Three Coulomb attractions of strengths 3, 6 and 4 between masses 2, 3 and 4

In the 3D continuum (ħ = 1), three particles with masses 2, 3 and 4 have
H = p₁²/4 + p₂²/6 + p₃²/8 − 3/r₁₂ − 6/r₁₃ − 4/r₂₃.
E is the bottom of the spectrum at zero total momentum.

Final and intermediate bounds are rounded outwards (lower ones down, upper ones up), with their coefficients rounded in the safe direction and the minima after the result to the nearest. Gaps come from the printed bounds.

1. Pairs. If the momentum k is conjugate to a separation r, then ak² − g/r is a hydrogen atom, so at least −g²/(4a). A sum of such terms is at least the sum of their minima. If each particle splits its kinetic energy equally among its pairs, they get a = 5/24, 3/16, 7/48, and E ≥ −(9/(5/24) + 36/(3/16) + 16/(7/48))/4 = −3018/35 ≥ −86.23.

2. Pairs at zero total momentum. Each of these momenta is conjugate to its pair's separation, and is squared using p₁ + p₂ + p₃ = 0:
k₁₂ = p₁/2 − p₂/2, k₁₂² = p₁²/2 + p₂²/2 − p₃²/4
k₁₃ = 2p₁/3 − p₃/3, k₁₃² = 2p₁²/3 − 2p₂²/9 + p₃²/3
k₂₃ = 2p₂/3 − p₃/3, k₂₃² = −2p₁²/9 + 2p₂²/3 + p₃²/3
The kinetic energy is at least 3k₁₂²/16 + 39k₁₃²/128 + 27k₂₃²/128, term by term:
p₁²: (1/2)(3/16) + (2/3)(39/128) − (2/9)(27/128) = 1/4
p₂²: (1/2)(3/16) − (2/9)(39/128) + (2/3)(27/128) = 1/6
p₃²: −(1/4)(3/16) + (1/3)(39/128) + (1/3)(27/128) = 1/8
So E ≥ −(9/(3/16) + 36/(39/128) + 16/(27/128))/4 = −21236/351 ≥ −60.51.

3. Local energy. The positive ψ = exp(−3.6r₁₂ − 8r₁₃ − 48r₂₃/7) cancels every 1/r, and by Barta's inequality E is at least the least value of
Hψ/ψ = −5.4 − 24 − 96/7 − 14.4·cos θ₁ − (288/35)·cos θ₂ − (96/7)·cos θ₃,
where θᵢ is the triangle's angle at i. With unit vectors eᵢ along the opposite sides, taken round the triangle, Σ wᵢ cos θᵢ = w₁w₂w₃(Σ 1/wᵢ² − |Σ eᵢ/wᵢ|²)/2. Dropping the square leaves (14.4·(96/7)/(288/35) + 14.4·(288/35)/(96/7) + (96/7)·(288/35)/14.4)/2 = 24792/1225. So E ≥ −63.36.

4. A trial state. Any state's mean energy bounds E from above. Put r₁₂ = x + y, r₁₃ = x + z, r₂₃ = y + z, with volume r₁₂r₁₃r₂₃ dx dy dz. For the weight exp(−αx − βy − γz), let Π = αβγ. In units of 1/Π³, the overlap (the integral of 1) is 2(α + β + γ)(αβ + αγ + βγ) − 4Π, and the integral of 1/r₁₂ is 2α²β² + (α + β + γ)Π. By parts, ψ = e^(−F) has ⟨p²⟩ = ⟨∇²F⟩/2. Take ψ = exp(−r₁₂/2 − r₁₃ − r₂₃).
ψ² has (α, β, γ) = (3, 3, 4), Π = 36 and overlap 2·10·33 − 4·36 = 516. 1/r₁₂ gives 2·9² + 360 = 522, 1/r₁₃ gives 2·12² + 360 = 648 and 1/r₂₃ gives 2·12² + 360 = 648.
Then p₁² gives (1/2)·522 + 648 = 909, p₂² gives (1/2)·522 + 648 = 909 and p₃² gives 648 + 648 = 1296. The kinetic energy is (1/4)·909 + (1/6)·909 + (1/8)·1296 = 2163/4 and the net attraction is 3·522 + 6·648 + 4·648 = 8046.
Multiplying the exponents by λ gives ⟨H⟩ ≤ 1.0480λ² − 15.593λ. At λ ≈ 7.439, E ≤ −15.593²/(4·1.0480) ≤ −58.00.

Result: −60.51 ≤ E ≤ −58.00. Relative to the trial state's total binding, 58.00, the gaps are 48.7% (equal shares), 4.3% (tuned shares) and 9.2% (local energy). A large basis gives −58.08 (uncertified), 2.43 above the lower bound and 0.08 below the upper.

Since ⟨k²⟩ ≥ ⟨1/r⟩², step 2 also shows that the true ground state has Σ a(⟨1/r⟩ − g/(2a))² ≤ 60.51 − 58.00 = 2.51. Hence
⟨1/r₁₂⟩ lies within √(2.51/(3/16)) of 3/(2·(3/16)), so between 4.34 and 11.66; the trial state has 7.53.
⟨1/r₁₃⟩ lies within √(2.51/(39/128)) of 6/(2·(39/128)), so between 6.97 and 12.72; the trial state has 9.34.
⟨1/r₂₃⟩ lies within √(2.51/(27/128)) of 4/(2·(27/128)), so between 6.03 and 12.94; the trial state has 9.34.

Second case. Three particles with masses 2, 3 and 4 have
H = p₁²/4 + p₂²/6 + p₃²/8 − 4/r₁₂ − 3/r₁₃ − 2/r₂₃.

1. Pairs. If each particle splits its kinetic energy equally among its pairs, they get a = 5/24, 3/16, 7/48, and E ≥ −(16/(5/24) + 9/(3/16) + 4/(7/48))/4 = −1332/35 ≥ −38.06.

2. Pairs at zero total momentum.
k₁₂ = 0.52p₁ − 0.48p₂, k₁₂² = 0.52p₁² + 0.48p₂² − 0.2496p₃²
k₁₃ = p₁/2 − p₃/2, k₁₃² = p₁²/2 − p₂²/4 + p₃²/2
k₂₃ = p₂/2 − p₃/2, k₂₃² = −p₁²/4 + p₂²/2 + p₃²/2
The kinetic energy is at least 0.314k₁₂² + 0.25k₁₃² + 0.156k₂₃², term by term:
p₁²: 0.52·0.314 + (1/2)·0.25 − (1/4)·0.156 ≤ 1/4
p₂²: 0.48·0.314 − (1/4)·0.25 + (1/2)·0.156 ≤ 1/6
p₃²: −0.2496·0.314 + (1/2)·0.25 + (1/2)·0.156 ≤ 1/8
So E ≥ −(16/0.314 + 9/0.25 + 4/0.156)/4 ≥ −28.15.

3. Local energy. The positive ψ = exp(−4.8r₁₂ − 4r₁₃ − 24r₂₃/7) cancels every 1/r, and by Barta's inequality E is at least the least value of
Hψ/ψ = −9.6 − 6 − 24/7 − 9.6·cos θ₁ − (192/35)·cos θ₂ − (24/7)·cos θ₃,
where θᵢ is the triangle's angle at i. With unit vectors eᵢ along the opposite sides, taken round the triangle, Σ wᵢ cos θᵢ = w₁w₂w₃(Σ 1/wᵢ² − |Σ eᵢ/wᵢ|²)/2. Here that vector's length is at least 7/24 − 5/48 − 35/192 ≥ 0, so the cosine terms are largest on a line with particle 3 in the middle, where they give 9.6 + 192/35 − 24/7 = 408/35. So E ≥ −30.69.

4. A trial state. Take ψ = exp(−r₁₂/2 − r₁₃/2 − r₂₃/2).
ψ² has (α, β, γ) = (2, 2, 2), Π = 8 and overlap 2·6·12 − 4·8 = 112. 1/r₁₂ gives 2·4² + 48 = 80, 1/r₁₃ gives 2·4² + 48 = 80 and 1/r₂₃ gives 2·4² + 48 = 80.
Then p₁² gives (1/2)·80 + (1/2)·80 = 80, p₂² gives (1/2)·80 + (1/2)·80 = 80 and p₃² gives (1/2)·80 + (1/2)·80 = 80. The kinetic energy is (1/4)·80 + (1/6)·80 + (1/8)·80 = 130/3 and the net attraction is 4·80 + 3·80 + 2·80 = 720.
Multiplying the exponents by λ gives ⟨H⟩ ≤ 0.38691λ² − 6.4285λ. At λ ≈ 8.307, E ≤ −6.4285²/(4·0.38691) ≤ −26.70.

Result: −28.15 ≤ E ≤ −26.70. Relative to the trial state's total binding, 26.70, the gaps are 42.5% (equal shares), 5.4% (tuned shares) and 14.9% (local energy). A large basis gives −26.78 (uncertified).

In the trial state at λ = 8.307, ⟨p₁²⟩ ≈ 49.290, ⟨p₂²⟩ ≈ 49.290 and ⟨p₃²⟩ ≈ 49.290. The pair terms of step 2 then average:
12: 0.314·36.987 − 4·5.9336 ≈ −12.12, against the minimum −12.74
13: 0.25·36.968 − 3·5.9336 ≈ −8.56, against the minimum −9.00
23: 0.156·36.968 − 2·5.9336 ≈ −6.10, against the minimum −6.41

Third case. Three particles with masses 2, 3 and 4 have
H = p₁²/4 + p₂²/6 + p₃²/8 − 4/r₁₂ − 3/r₁₃ − 4/r₂₃.

1. Pairs. If each particle splits its kinetic energy equally among its pairs, they get a = 5/24, 3/16, 7/48, and E ≥ −(16/(5/24) + 9/(3/16) + 16/(7/48))/4 = −2052/35 ≥ −58.63.

2. Pairs at zero total momentum.
k₁₂ = 5p₁/8 − 3p₂/8, k₁₂² = 5p₁²/8 + 3p₂²/8 − 15p₃²/64
k₁₃ = 2p₁/3 − p₃/3, k₁₃² = 2p₁²/3 − 2p₂²/9 + p₃²/3
k₂₃ = p₂/2 − p₃/2, k₂₃² = −p₁²/4 + p₂²/2 + p₃²/2
The kinetic energy is at least 24k₁₂²/91 + 3k₁₃²/14 + 3k₂₃²/13, term by term:
p₁²: (5/8)(24/91) + (2/3)(3/14) − (1/4)(3/13) = 1/4
p₂²: (3/8)(24/91) − (2/9)(3/14) + (1/2)(3/13) = 1/6
p₃²: −(15/64)(24/91) + (1/3)(3/14) + (1/2)(3/13) = 1/8
So E ≥ −(16/(24/91) + 9/(3/14) + 16/(3/13))/4 = −43.

3. Local energy. The positive ψ = exp(−4.8r₁₂ − 4r₁₃ − 48r₂₃/7) cancels every 1/r, and by Barta's inequality E is at least the least value of
Hψ/ψ = −9.6 − 6 − 96/7 − 9.6·cos θ₁ − (384/35)·cos θ₂ − (48/7)·cos θ₃,
where θᵢ is the triangle's angle at i. Dropping the square leaves ((384/35)·9.6/(48/7) + (384/35)·(48/7)/9.6 + 9.6·(48/7)/(384/35))/2 = 17883/1225. So E ≥ −43.92.

4. A trial state. Take ψ = exp(−r₁₂ − r₁₃ − 3r₂₃/2).
ψ² has (α, β, γ) = (4, 5, 5), Π = 100 and overlap 2·14·65 − 4·100 = 1420. 1/r₁₂ gives 2·20² + 1400 = 2200, 1/r₁₃ gives 2·20² + 1400 = 2200 and 1/r₂₃ gives 2·25² + 1400 = 2650.
Then p₁² gives 2200 + 2200 = 4400, p₂² gives 2200 + (3/2)·2650 = 6175 and p₃² gives 2200 + (3/2)·2650 = 6175. The kinetic energy is (1/4)·4400 + (1/6)·6175 + (1/8)·6175 = 69625/24 and the net attraction is 4·2200 + 3·2200 + 4·2650 = 26000.
Multiplying the exponents by λ gives ⟨H⟩ ≤ 2.0430λ² − 18.309λ. At λ ≈ 4.481, E ≤ −18.309²/(4·2.0430) ≤ −41.02.

Result: −43 ≤ E ≤ −41.02. Relative to the trial state's total binding, 41.02, the gaps are 42.9% (equal shares), 4.8% (tuned shares) and 7.1% (local energy). A large basis gives −41.06 (uncertified).

In the trial state at λ = 4.481, ⟨p₁²⟩ ≈ 62.218, ⟨p₂²⟩ ≈ 87.317 and ⟨p₃²⟩ ≈ 87.317. The pair terms of step 2 then average:
12: (24/91)·51.165 − 4·6.9424 ≈ −14.28, against the minimum −15.17
13: (3/14)·51.181 − 3·6.9424 ≈ −9.86, against the minimum −10.50
23: (3/13)·71.763 − 4·8.3624 ≈ −16.89, against the minimum −17.33